The minimal polynomial of the XYZ model on an open chain of three sites

Each site has a spin ½ with Pauli matrices X, Y, Z, and a string is a product of these. Without writing a matrix, find the lowest eigenvalue E₀ of
  (a) H = 4X₁X₂ + 4X₂X₃ + 2Y₁Y₂ + 2Y₂Y₃ + 3Z₁Z₂ + 3Z₂Z₃
  (b) H = −4X₁X₂ − 4X₂X₃ − Y₁Y₂ − Y₂Y₃ + Z₁Z₂ + Z₂Z₃
  (c) H = −X₁X₂ − X₂X₃ + Y₁Y₂ + Y₂Y₃ + 2Z₁Z₂ + 2Z₂Z₃

Bounds are rounded outwards (lower ones down, upper ones up). Percentages come from the rounded numbers as printed, and are rounded up.

(a) In H², only commuting pairs leave cross terms:
  2(4X₁X₂)(4X₂X₃) = 32X₁X₃
  2(4X₁X₂)(2Y₁Y₂) = −16Z₁Z₂
  2(4X₁X₂)(3Z₁Z₂) = −24Y₁Y₂
  2(4X₂X₃)(2Y₂Y₃) = −16Z₂Z₃
  2(4X₂X₃)(3Z₂Z₃) = −24Y₂Y₃
  2(2Y₁Y₂)(2Y₂Y₃) = 8Y₁Y₃
  2(2Y₁Y₂)(3Z₁Z₂) = −12X₁X₂
  2(2Y₂Y₃)(3Z₂Z₃) = −12X₂X₃
  2(3Z₁Z₂)(3Z₂Z₃) = 18Z₁Z₃
Multiplying on,
  H² = 58 + 32X₁X₃ − 16Z₁Z₂ − 24Y₁Y₂ − 16Z₂Z₃ − 24Y₂Y₃ + 8Y₁Y₃ − 12X₁X₂ − 12X₂X₃ + 18Z₁Z₃
  H³ = −288 + 464X₁X₂ + 464X₂X₃ + 232Y₁Y₂ + 232Y₂Y₃ + 348Z₁Z₂ + 348Z₂Z₃ − 96Z₁Z₃ − 96Y₁Y₃ − 96X₁X₃
  H⁴ = 6728 + 3712X₁X₃ − 3008Z₁Z₂ − 3552Y₁Y₂ − 3008Z₂Z₃ − 3552Y₂Y₃ + 928Y₁Y₃ − 2928X₁X₂ − 2928X₂X₃ + 2088Z₁Z₃

Try H⁴ = a + bH + cH² + dH³. Four of the coefficients require
  X₁X₃: 32c − 96d = 3712
  Y₁Y₃: 8c − 96d = 928
  constant: a + 58c − 288d = 6728
  X₁X₂: 4b − 12c + 464d = −2928
The only solution is a = 0, b = −384, c = 116, d = 0, and it fits every string. No lower degree works, so the eigenvalues are exactly the roots of x⁴ − 116x² + 384x = x(x³ − 116x + 384). At x = −12.15 − u, x³ − 116x + 384 is −(u³ + 36.45u² + 326.8675u + 0.213…), which has no zero for u ≥ 0, and at x = −12.14 it has the other sign, about 3.05. The factor x vanishes at 0. So the lowest root lies between −12.15 and −12.14.

For comparison, take the state (unnormalized, with Z = 1 on ↑):
  |↑↑↑⟩ − 3|↑↓↓⟩ + 6|↓↑↓⟩ − 3|↓↓↑⟩ on sites 1, 2 and 3, with ⟨X₁X₂⟩ = ⟨X₂X₃⟩ = −42/55, ⟨Y₁Y₂⟩ = ⟨Y₂Y₃⟩ = −6/11, ⟨Z₁Z₂⟩ = ⟨Z₂Z₃⟩ = −7/11
This gives ⟨H⟩ = 4·(−42/55) + 4·(−42/55) + 2·(−6/11) + 2·(−6/11) + 3·(−7/11) + 3·(−7/11) = −666/55 ≤ −12.1090. So −12.15 ≤ E₀ ≤ −12.14, and that state misses at most 0.34% of E₀.

(b) The cross terms are
  2(−4X₁X₂)(−4X₂X₃) = 32X₁X₃
  2(−4X₁X₂)(−Y₁Y₂) = −8Z₁Z₂
  2(−4X₁X₂)(Z₁Z₂) = 8Y₁Y₂
  2(−4X₂X₃)(−Y₂Y₃) = −8Z₂Z₃
  2(−4X₂X₃)(Z₂Z₃) = 8Y₂Y₃
  2(−Y₁Y₂)(−Y₂Y₃) = 2Y₁Y₃
  2(−Y₁Y₂)(Z₁Z₂) = 2X₁X₂
  2(−Y₂Y₃)(Z₂Z₃) = 2X₂X₃
  2(Z₁Z₂)(Z₂Z₃) = 2Z₁Z₃
Multiplying on,
  H² = 36 + 32X₁X₃ − 8Z₁Z₂ + 8Y₁Y₂ − 8Z₂Z₃ + 8Y₂Y₃ + 2Y₁Y₃ + 2X₁X₂ + 2X₂X₃ + 2Z₁Z₃
  H³ = −48 − 288X₁X₂ − 288X₂X₃ − 72Y₁Y₂ − 72Y₂Y₃ + 72Z₁Z₂ + 72Z₂Z₃ − 16Z₁Z₃ − 16Y₁Y₃ − 16X₁X₃
  H⁴ = 2592 + 2304X₁X₃ − 640Z₁Z₂ + 640Y₁Y₂ − 640Z₂Z₃ + 640Y₂Y₃ + 144Y₁Y₃ + 400X₁X₂ + 400X₂X₃ + 144Z₁Z₃

Try H⁴ = a + bH + cH² + dH³. Four of the coefficients require
  X₁X₃: 32c − 16d = 2304
  Y₁Y₃: 2c − 16d = 144
  constant: a + 36c − 48d = 2592
  X₁X₂: −4b + 2c − 288d = 400
The only solution is a = 0, b = −64, c = 72, d = 0, which fits every string and gives x⁴ − 72x² + 64x = x(x − 8)(x² + 8x − 8). The lowest root is −4 − 2√6 ≈ −8.8990.

Dividing out that root leaves q(x) = x³ + (−4 − 2√6)x² + (−32 + 16√6)x, with q(E₀) = −768 − 288√6, and the projector on the lowest level is
  q(H)/q(E₀) = (1/4)[1 + (1/2 + √6/6)X₁X₂ + (1/2 + √6/6)X₂X₃ + (√6/6)Y₁Y₂ + (√6/6)Y₂Y₃ − (√6/6)Z₁Z₂ − (√6/6)Z₂Z₃ + (√6/3)X₁X₃ + (1/2 − √6/6)Y₁Y₃ + (1/2 − √6/6)Z₁Z₃].
Its trace is 8·(1/4) = 2, the number of ground states, and each coefficient in the bracket is that string's mean over them. As a check, ⟨H⟩ = −4·(1/2 + √6/6) − 4·(1/2 + √6/6) − √6/6 − √6/6 − √6/6 − √6/6 = −4 − 2√6.

(c) The cross terms are
  2(−X₁X₂)(−X₂X₃) = 2X₁X₃
  2(−X₁X₂)(Y₁Y₂) = 2Z₁Z₂
  2(−X₁X₂)(2Z₁Z₂) = 4Y₁Y₂
  2(−X₂X₃)(Y₂Y₃) = 2Z₂Z₃
  2(−X₂X₃)(2Z₂Z₃) = 4Y₂Y₃
  2(Y₁Y₂)(Y₂Y₃) = 2Y₁Y₃
  2(Y₁Y₂)(2Z₁Z₂) = −4X₁X₂
  2(Y₂Y₃)(2Z₂Z₃) = −4X₂X₃
  2(2Z₁Z₂)(2Z₂Z₃) = 8Z₁Z₃
Multiplying on,
  H² = 12 + 2X₁X₃ + 2Z₁Z₂ + 4Y₁Y₂ + 2Z₂Z₃ + 4Y₂Y₃ + 2Y₁Y₃ − 4X₁X₂ − 4X₂X₃ + 8Z₁Z₃
  H³ = 24 − 24X₁X₂ − 24X₂X₃ + 24Y₁Y₂ + 24Y₂Y₃ + 48Z₁Z₂ + 48Z₂Z₃ + 8Z₁Z₃ + 8Y₁Y₃ + 8X₁X₃
  H⁴ = 288 + 48X₁X₃ + 112Z₁Z₂ + 128Y₁Y₂ + 112Z₂Z₃ + 128Y₂Y₃ + 48Y₁Y₃ − 128X₁X₂ − 128X₂X₃ + 192Z₁Z₃

Try H⁴ = a + bH + cH² + dH³. Four of the coefficients require
  X₁X₃: 2c + 8d = 48
  Z₁Z₃: 8c + 8d = 192
  constant: a + 12c + 24d = 288
  X₁X₂: −b − 4c − 24d = −128
The only solution is a = 0, b = 32, c = 24, d = 0, which fits every string and gives x⁴ − 24x² − 32x = x(x + 4)(x² − 4x − 8). The factor x² − 4x − 8 first vanishes at 2 − 2√3 ≈ −1.46. The lowest root is −4.

Now q(x) = x³ − 4x² − 8x, with q(E₀) = −96, and
  q(H)/q(E₀) = (1/4)[1 − Z₁Z₂ − Z₂Z₃ + Z₁Z₃].
Its trace is 8·(1/4) = 2. As a check, ⟨H⟩ = 2·(−1) + 2·(−1) = −4.